A moment hierarchy for spins 5/2 on a ring of 7 with a dangling site on each vertex

All 14 sites have spin s = 5/2. H = Σ J Sᵢ·Sⱼ over 14 bonds:
J = 1 on 1–2, 1–7, 1–8, 2–3, 2–9, 3–4, 3–10, 4–5, 4–11, 5–6, 5–12, 6–7, 6–13, 7–14
It has 7.8×10¹⁰ states and 14 site symmetries. Enclose its ground-state energy E₀.

Bounds, including those in the coupled state's steps, are rounded outwards (lower ones down, upper ones up). Gaps and percentages come from the printed bounds.

Luttinger–Tisza. As a matrix, J + diag(μ) ⪰ 0 for μ = 2.81 on {1…7} and 1 on {8…14}. Then H + ½Σ μSᵢ² is a sum of squares, and E₀ ≥ −½Σ μ s(s+1) = −½(7×2.81×8.75 + 7×1×8.75) ≥ −116.682. With s² instead, unentangled states have ⟨H⟩ ≥ −83.344.

Or split H into solvable pieces and their symmetry images, and add up the minima. S(A) sums the spins on the sites A:
  0.5 S₁·S(2,8) ≥ −0.5×(5/2)×(5 + 1) = −7.5 [14 images]
Pairs in several pieces get their full J: 2×0.5 = 1 on 1–2, 1–8 (and pairs equivalent by symmetry). So E₀ ≥ −14×7.5 = −105. Luttinger–Tisza's optimum would make 0.5 S₁·S(2,8) ≈ −8.32, below its minimum.

From above, couple spins of sizes a and b to c (a ⊗ b → c), step by step. In a coupled state Sᵢ acts as gᵢS(A) (projection theorem), with g = 1 at first. Joining A to B adds the energy K times the product S(A)·S(B), where K = Σ J gᵢgⱼ over the bonds between them:
  Align S(1,14) to 5: g = 1/2.
  Align S(2,10) to 5: g = 1/2.
  Align S(3,11) to 5: g = 1/2.
  Align S(4,12) to 5: g = 1/2.
  Align S(7,13) to 5: g = 1/2.
  S(4,12) with S₅, 5 ⊗ 5/2 → 5/2: product (8.75 − 30 − 8.75)/2 = −15, K = 2×1×(1/2) = 1, energy −15; g scales by (30 − 15)/8.75 = 12/7 and −5/7.
  S₆ with S(7,13), 5/2 ⊗ 5 → 5/2: product (8.75 − 8.75 − 30)/2 = −15, K = 2×1×(1/2) = 1, energy −15; g scales by (8.75 − 15)/8.75 = −5/7 and 12/7.
  S(3,11) with S(4,5,12), 5 ⊗ 5/2 → 5/2: product (8.75 − 30 − 8.75)/2 = −15, K = 2×1×(1/2)×(6/7) = 6/7, energy −90/7; g scales by (30 − 15)/8.75 = 12/7 and −5/7.
  S(1,14) with S(6,7,13), 5 ⊗ 5/2 → 5/2: product (8.75 − 30 − 8.75)/2 = −15, K = 2×1×(1/2)×(6/7) = 6/7, energy −90/7; g scales by (30 − 15)/8.75 = 12/7 and −5/7.
  S(1,6,7,13,14) with S₉, 5/2 ⊗ 5/2 → 5: product (30 − 8.75 − 8.75)/2 = 6.25, K = 0, energy 0; g scales by 1/2 and 1/2.
  S(2,10) with S(3,4,5,11,12), 5 ⊗ 5/2 → 5/2: product (8.75 − 30 − 8.75)/2 = −15, K = 2×1×(1/2)×(6/7) = 6/7, energy −90/7; g scales by (30 − 15)/8.75 = 12/7 and −5/7.
  S(2,3,4,5,10,11,12) with S₈, 5/2 ⊗ 5/2 → 5: product (30 − 8.75 − 8.75)/2 = 6.25, K = 0, energy 0; g scales by 1/2 and 1/2.
  S(1,6,7,9,13,14) with S(2,3,4,5,8,10,11,12), 5 ⊗ 5 → 0: product (0 − 30 − 30)/2 = −30, K = 1×(3/7)×(3/7) + 2×1×(3/7)×(1/2) + 1×(−125/686)×(25/98) > 0.565761, energy < −16.9728.
So E₀ ≤ −2×15 − 3×90/7 − 16.9728 < −85.544, with S = 0.

Matrix-product states of spin 0 keeping 10, 30, 100 and 300 multiplets (12 s) certify E₀ ≤ −93.671, −94.415, −94.474 and −94.475. From below, minimize ⟨H⟩ over moments that obey ⟨O†O⟩ ≥ 0 for O in a growing span of operators, and two commutator conditions that any ground state meets. Quadratics are Sᵢ·Sⱼ, Sᵢ×Sⱼ and the symmetric traceless tensors SᵢᵃSⱼᵇ (also with i = j). Gaps are relative to the best trial energy, −94.475:
  the identity and the 14 spins, which is Luttinger–Tisza with the best μ (10 moments, <0.1 s): E₀ ≥ −116.435, gap 23%
  + quadratics on the 14 bonds (58 moments, <0.1 s): E₀ ≥ −95.948, gap 1.6%
  + quadratics on 35 pairs within distance 2 (156 moments, 0.1 s): E₀ ≥ −95.508, gap 1.1%
  + quadratics on all 91 pairs (344 moments, 0.6 s): E₀ ≥ −95.255, gap 0.83%
  + ⟨[H, Sᵢ·Sⱼ×Sₖ]⟩ = 0 (344 moments, 0.5 s): E₀ ≥ −95.173, gap 0.74%
  + ⟨[O†, [H, O]]⟩ ≥ 0 (344 moments, 1 s): E₀ ≥ −95.074, gap 0.63%
  + Sᵢ(Sⱼ·Sₖ) and Sᵢ·Sⱼ×Sₖ on connected sites (638 moments, 2 s): E₀ ≥ −94.636, gap 0.17%
So −6.7598 ≤ E₀/14 ≤ −6.7482. Entanglement gains at least −83.344 + 94.475 = 11.131, and the enclosure's width, 0.161, is 1.4% of that.

The quadratics gain 21.18 in reaching −95.255. That bound falls to −96.718 (7% of the gain lost) without Sᵢ·Sⱼ, falls to −110.863 (74% of the gain lost) without Sᵢ×Sⱼ and falls to −95.264 (under 1% of the gain lost) without the tensors.

Uncertified mean ⟨Sᵢ·Sⱼ⟩ in the last relaxation (trial state in brackets), for 84 of the 91 pairs:
  distance 1: −5.95 (−5.94) on 7 pairs like 1–2, −7.57 (−7.56) on 7 pairs like 1–8
  distance 2: 3.48 (3.46) on 7 pairs like 1–3, 5.41 (5.40) on 14 pairs like 1–9
  distance 3: −1.19 (−1.19) on 7 pairs like 1–4, −3.55 (−3.54) on 14 pairs like 1–10, −5.90 (−5.88) on 7 pairs like 8–9
  distance 4: 1.22 (1.21) on 14 pairs like 1–11
  distance 5: −1.34 (−1.33) on 7 pairs like 8–11
The pieces' gap of 11% arises as the trial state's unrounded correlations give 0.5 S₁·S(2,8) ≈ −6.75 against −7.5.

With ⟨H⟩ at most the trial energy, quadratics and commutators certify that in any ground state ⟨Sᵢ·Sⱼ⟩, averaged over the 7 pairs like 1–2, is in [−6.09, −5.79], out of [−8.75, 6.25]. Likewise S(S+1) ≤ 9.5, so the total spin is at most 2.